Casimir inequalities for the spin-2 Heisenberg J₁–J₂ chain

Each site n ∈ ℤ has a spin Sₙ of length 2 (ħ = 1), and

H = Σₙ [4 Sₙ·Sₙ₊₁ + 3 Sₙ·Sₙ₊₂].

Bound the ground-state energy per site, e, in exact rationals by adding angular momenta.

Bounds and percentage ranges are rounded outwards (lower ends down, upper ends up), but a fraction's decimal after ≈ is rounded to the nearest. The gap and percentages come from the printed bounds.

Averaged over n, let x = ⟨Sₙ·Sₙ₊₁⟩ and y = ⟨Sₙ·Sₙ₊₂⟩, so that e = 4x + 3y. A block here is two groups of spins, with one coupling inside each and one between them. The pairs in a group of total length A add up to [A(A + 1) − Σs(s + 1)]/2, and groups of lengths A ≥ B have a scalar product in [−B(A + 1), AB]. A block's lowest level is a linear inequality on the means, and a linear program combines these.

Single bonds give x ≥ −6 and y ≥ −6, so e ≥ −24 − 18 = −42.

Blocks of three spins:
- With S₁ + S₃ of length 0, 1, 2, 3 or 4, 2 S₂·(S₁ + S₃) + 3 S₁·S₃ is at least −18, −21, −21, −16 or −8, so 4x + 3y ≥ −21 (the last optimum had −42).
Then e = (4x + 3y) ≥ −21. An optimal point is x = −3/2, y = −5.

Blocks of up to four spins:
- With S₂ + S₃ of length 0, 1, 2, 3 or 4, 3 (S₁ + S₄)·(S₂ + S₃) + 5 S₂·S₃ is at least −30, −40, −45, −45 or −40, so 11x + 6y ≥ −45 (was −93/2).
- S₃·(S₁ + S₅) ≥ −2×(4 + 1), so y ≥ −5.
Then e = (4/11)(11x + 6y) + (9/11)y ≥ −180/11 − 45/11 = −225/11 ≈ −20.4545. An optimal point is x = −15/11, y = −5. Such blocks of five or six gain nothing in x and y alone.

Bring in the uncoupled p = ⟨Sₙ·Sₙ₊₃⟩ and q = ⟨Sₙ·Sₙ₊₄⟩, which must cancel in the end:
- With S₁ + S₂ + S₄ + S₅ of length 0, 1, 2, 3, 4, 5, 6, 7 or 8, 5 S₃·(S₁ + S₂ + S₄ + S₅) + 2 (S₁·S₂ + S₁·S₄ + S₁·S₅ + S₂·S₄ + S₂·S₅ + S₄·S₅) is at least −24, −37, −48, −52, −54, −54, −52, −48 or −42, so 7x + 6y + 2p + q ≥ −27.
- With S₁ + S₂ of length 0, 1, 2, 3 or 4, −3 S₅·(S₁ + S₂) + 2 S₁·S₂ is at least −12, −16, −18, −18 or −16, so 2x − 3p − 3q ≥ −18.
- S₁·S₄ ≤ 2×2, so p ≤ 4.
Then e = (1/20)(11x + 6y) + (9/20)(7x + 6y + 2p + q) + (3/20)(2x − 3p − 3q) − (9/20)p ≥ −9/4 − 243/20 − 27/10 − 9/5 = −189/10 = −18.9. An optimal point is x = −12/5, y = −31/10, p = 4, q = 2/5.

Bring in the uncoupled r = ⟨Sₙ·Sₙ₊₆⟩, which must cancel in the end:
- Of the 25 choices of length for S₁ + S₄ and S₂ + S₃, 6 (S₁ + S₄)·(S₂ + S₃) + 3 S₁·S₄ + 10 S₂·S₃ is least at (0, 0), (3, 2), (4, 2) and (4, 3), the first giving 0 − 18 − 60 = −78, so 22x + 12y + 3p ≥ −78.
- With S₁ + S₃ + S₄ of length 0, 1, 2, 3, 4, 5 or 6, −2 S₇·(S₁ + S₃ + S₄) + S₁·S₃ + S₁·S₄ + S₃·S₄ is at least −9, −12, −14, −15, −15, −14 or −12, so x + y − p − 2q − 2r ≥ −15.
- With S₁ + S₇ of length 0, 1, 2, 3 or 4, −2 S₄·(S₁ + S₇) + S₁·S₇ is at least −6, −9, −11, −12 or −12, so −4p + r ≥ −12.
Then e = (12/277)(22x + 12y + 3p) + (111/277)(7x + 6y + 2p + q) + (21/277)(x + y − p − 2q − 2r) + (23/277)(2x − 3p − 3q) + (42/277)(−4p + r) ≥ −936/277 − 2997/277 − 315/277 − 414/277 − 504/277 = −5166/277 ≈ −18.6498. An optimal point is x = −645/277, y = −862/277, p = 976/277, q = 256/277, r = 580/277.

All two-group blocks of up to six among seven consecutive spins, with 6 unknowns, stay at −5166/277. The uncoupled p, q and r were picked with hindsight, by trying subsets of the means in this program's certificate.

From above, take products of blocks in which two groups at full length are coupled to their least total spin. The projection theorem gives the moments, and a bond between blocks has their product. Periods of 1, 2, 3, 4 and 6 sites were searched.
- Single spins, repeated every four sites: point S₁, S₄ up and S₂, S₃ down. Then x = (−2×4 + 2×4)/4 = 0 and y = −4, so e ≤ −12.
- Pairs: nothing lower was found.
- Up to four spins, repeated every four sites: couple S₁ + S₄ (spin 4) with S₂ + S₃ (spin 4) to a singlet, so that, for example, ⟨S₁·S₂⟩ = −5. Then x = (−2×5 + 4 + 0)/4 = −3/2 and y = (−2×5 + 2×0)/4 = −5/2, so e ≤ −27/2 = −13.5.

Numerically, weighted clusters of 6 spins certify e ≥ −18.085 (0.7 s), and a matrix-product state of bond dimension 32 certifies e ≤ −17.141 (0.7 s). The gap between the rational bounds −5166/277 and −27/2 is 5.15, about 30% of |e| ≈ 17.141. By the numerical bounds, the rational lower bound's own error is 10 to 30% of that gap.

The matrix-product state has x = −1.7471, y = −3.3843, p = 3.0834, q = 0.5759 and r = 1.4184 (uncertified). Its excess over −5166/277, which includes its own error, is the sum of each inequality's slack times its multiplier:

inequality | slack | multiplier | product
22x + 12y + 3p ≥ −78 | 8.2024 | 12/277 | 0.3553
7x + 6y + 2p + q ≥ −27 | 1.2072 | 111/277 | 0.4838
x + y − p − 2q − 2r ≥ −15 | 2.7966 | 21/277 | 0.2120
2x − 3p − 3q ≥ −18 | 3.5279 | 23/277 | 0.2929
−4p + r ≥ −12 | 1.0848 | 42/277 | 0.1645

These products, from the rounded means, add up to 1.5085.

With coupling J on the y bonds, e = 4x + Jy. Keep to coupled pairs. Other blocks then matter too:
- S₂·(S₁ + S₃) ≥ −2×(4 + 1), so x ≥ −5.
- With S₁ + S₃ of length 0, 1, 2, 3 or 4, 2 S₂·(S₁ + S₃) + S₁·S₃ is at least −6, −11, −15, −16 or −16, so 4x + y ≥ −16.
- With S₂ + S₃ of length 0, 1, 2, 3 or 4, 2 (S₁ + S₄)·(S₂ + S₃) + 5 S₂·S₃ is at least −30, −35, −35, −30 or −20, so 9x + 4y ≥ −35.

J | optimal x, y | e ≥
0 to 1 | −5, 4 | −20 + 4J
1 to 16/9 | −29/7, 4/7 | −116/7 + (4/7)J
16/9 to 24/11 | −3, −2 | −12 − 2J
24/11 to 16 | −15/11, −5 | −60/11 − 5J